Ground-state phase diagram of the hard-core lattice gas on the rock-salt lattice

The infinite rock-salt lattice consists of the integer points (x, y, z), of type A where x + y + z is even and B where it is odd, with metric R² = x² + y² + z². Each site has an occupation n = 0 or 1, and H = Σ V nᵢnⱼ − Σ μ nᵢ, counting each pair once, with couplings labelled by symmetry class. No two particles may form a pair of class 1.

class | R² | example | pairs per site
1 | 1 | (0,0,0) to (1,0,0), A–B | 3
2 | 2 | (0,0,0) to (1,1,0), A–A | 3
2′ | 2 | (1,0,0) to (0,1,0), B–B | 3

Bound the ground-state energy per site, E₀, for all real V₂, V₂′, μ_A and μ_B.

With spatial averages θ = ⟨n⟩ and P = ⟨nᵢnⱼ⟩, the energy per site is E = −(1/2)μ_A θ_A − (1/2)μ_B θ_B + 3V₂P₂ + 3V₂′P₂′. An inequality that holds in every state of a small cluster can be averaged over all the cluster's symmetry images. That makes it a linear constraint on these moments in any configuration, periodic or not. Below, a, b, c, … are the values on a cluster's sites, in order, and brackets give the classes of their pairs.

On the pair a (1,0,0), b (0,1,0) [types BB; in class 2′], L₁ = ⟨b(1−a)⟩ = θ_B − P₂′ ≥ 0.
On (0,0,0), (1,1,0) [types AA; in class 2], L₂ = ⟨a(1−b)⟩ = θ_A − P₂ ≥ 0.
On the square a (0,0,0), b (1,0,0), c (0,1,0), d (1,1,0) [types ABBA; ab, ac, bd, cd excluded; ad in class 2; bc in 2′], the integer N = a+b+c+d has ⟨N⟩ = 2θ_A + 2θ_B and ⟨N²⟩ = 2θ_A + 2θ_B + 2P₂ + 2P₂′, so (N−1)(N−2) ≥ 0 gives L₃ = 1 − 2θ_A − 2θ_B + P₂ + P₂′ ≥ 0.
On (0,0,0), (1,0,0), (1,1,1) [types ABB; ab excluded; bc in 2′; ac in a further class 3, with R² = 3], (a+b−c)(a+b−c−1) ≥ 0 gives θ_B − P₂′ − P₃ ≥ 0. On a (0,0,0), b (1,0,0), c (1,1,0), d (1,0,1), e (0,1,1) [types ABAAA; ab, bc, bd excluded; ac, ad, ae, cd, ce, de in 2; be in 3], N = a+b+c+d+e has ⟨N⟩ = 4θ_A + θ_B and ⟨N²⟩ = 4θ_A + θ_B + 12P₂ + 2P₃, so (N−1)(N−2) ≥ 0 gives 1 − 4θ_A − θ_B + 6P₂ + P₃ ≥ 0. Adding these two cancels P₃ and leaves L₄ = 1 − 4θ_A + 6P₂ − P₂′ ≥ 0.
On (0,0,0), (1,1,0), (0,0,1) [types AAB; ac excluded; ab in 2; bc in 3], (a−b+c)(a−b+c−1) ≥ 0 gives θ_A − P₂ − P₃ ≥ 0. On a (0,0,0), b (1,0,0), c (0,1,0), d (0,0,1), e (1,1,1) [types ABBBB; ab, ac, ad excluded; bc, bd, be, cd, ce, de in 2′; ae in 3], N = a+b+c+d+e has ⟨N⟩ = θ_A + 4θ_B and ⟨N²⟩ = θ_A + 4θ_B + 12P₂′ + 2P₃, so (N−1)(N−2) ≥ 0 gives 1 − θ_A − 4θ_B + 6P₂′ + P₃ ≥ 0. Adding these two cancels P₃ and leaves L₅ = 1 − 4θ_B − P₂ + 6P₂′ ≥ 0.
On the cube a (0,0,0), b (1,0,0), c (0,1,0), d (1,1,0), e (0,0,1), f (1,0,1), g (0,1,1), k (1,1,1) [types ABBABAAB], add these lines, whose means follow the arrows:
  −12(a + d + f + g) → −48θ_A
  −6(b + c + e + k) → −24θ_B
  6(ad + af + ag + df + dg + fg) → 36P₂
  bc + be + bk + ce + ck + ek → 6P₂′
Over 35 allowed states the least sum is −18, so L₆ = 3 − 8θ_A − 4θ_B + 6P₂ + P₂′ ≥ 0.
On the sites of L₆, add:
  −6(a + d + f + g) → −24θ_A
  −12(b + c + e + k) → −48θ_B
  ad + af + ag + df + dg + fg → 6P₂
  6(bc + be + bk + ce + ck + ek) → 36P₂′
Over 35 allowed states the least sum is −18, so L₇ = 3 − 4θ_A − 8θ_B + P₂ + 6P₂′ ≥ 0.

These, with the obvious P₂ ≥ 0 and P₂′ ≥ 0, enclose a polytope with 10 vertices. As E is linear, its least value at a vertex bounds E₀ from below.

vertex | k with Lₖ = 0 | θ_A | θ_B | P₂ | P₂′ | E
I | 1, 2, 3, 5, 7 | 1 | 0 | 1 | 0 | (6V₂ − μ_A)/2
II | 1, 2, 3, 4, 6 | 0 | 1 | 0 | 1 | (6V₂′ − μ_B)/2
III | 1, 2 | 0 | 0 | 0 | 0 | 0
IV | 1, 4, 6 | 1/2 | 0 | 1/6 | 0 | (2V₂ − μ_A)/4
V | 2, 5, 7 | 0 | 1/2 | 0 | 1/6 | (2V₂′ − μ_B)/4
VI | 1, 3, 6 | 3/4 | 0 | 1/2 | 0 | (12V₂ − 3μ_A)/8
VII | 3, 4, 5, 6, 7 | 1/4 | 1/4 | 0 | 0 | (−μ_A − μ_B)/8
VIII | 1, 4 | 1/4 | 0 | 0 | 0 | −μ_A/8
IX | 2, 3, 7 | 0 | 3/4 | 0 | 1/2 | (12V₂′ − 3μ_B)/8
X | 2, 5 | 0 | 1/4 | 0 | 0 | −μ_B/8

Periodic structures realize these:
I: particles on type A and vacancies on type B.
II: vacancies on type A and particles on type B.
III: the empty lattice.
IV: particles only at (0,0,0), with periods (1,0,1), (1,0,−1), (0,2,0) (4-site cell, space group P4/mmm).
V: particles only at (0,0,1), with periods (1,0,1), (1,0,−1), (0,2,0) (4-site cell, space group P4/mmm).
VI: particles only at (0,0,0), (1,1,0), (1,0,1), with periods (2,0,0), (0,2,0), (0,0,2) (8-site cell, space group Pm-3m).
VII: particles only at (0,0,0), (1,1,1), with periods (2,0,0), (0,2,0), (0,0,2) (8-site cell, space group Pm-3m).
VIII: particles only at (0,0,0), with periods (2,0,0), (0,2,0), (0,0,2) (8-site cell, space group Pm-3m).
IX: particles only at (1,0,0), (0,1,0), (0,0,1), with periods (2,0,0), (0,2,0), (0,0,2) (8-site cell, space group Pm-3m).
X: particles only at (1,0,0), with periods (2,0,0), (0,2,0), (0,0,2) (8-site cell, space group Pm-3m).

As all 10 are realized, the bound is always exact. A realized vertex is a ground state wherever no adjacent vertex (in brackets) is lower, for example:
VIII: 24V₂′ + μ_A ≥ 4μ_B (II), μ_A ≥ 0 (III), 4V₂ ≥ μ_A (IV), μ_B ≤ 0 (VII).
IX: 24V₂ + 3μ_B ≥ 12V₂′ + 4μ_A (I), 12V₂′ ≥ μ_B (II), μ_B ≥ 8V₂′ (V), 2μ_B ≥ 12V₂′ + μ_A (VII).
X: 24V₂ + μ_B ≥ 4μ_A (I), μ_B ≥ 0 (III), 4V₂′ ≥ μ_B (V), μ_A ≤ 0 (VII).

The last table starts from the box in which each moment has its own range, and admits the Lₖ by cluster size. It counts the region's vertices and those that a structure realizes. The searches whose results were kept took 0.5 s, with candidate clusters and inequalities already listed.

inequalities | vertices | realized | relative volume
none | 16 | 3 | 115
up to 2 sites | 9 | 3 | 28.8
up to 4 sites | 5 | 3 | 1.20
up to 5 sites | 8 | 6 | 1.05
up to 8 sites | 10 | 10 | 1.00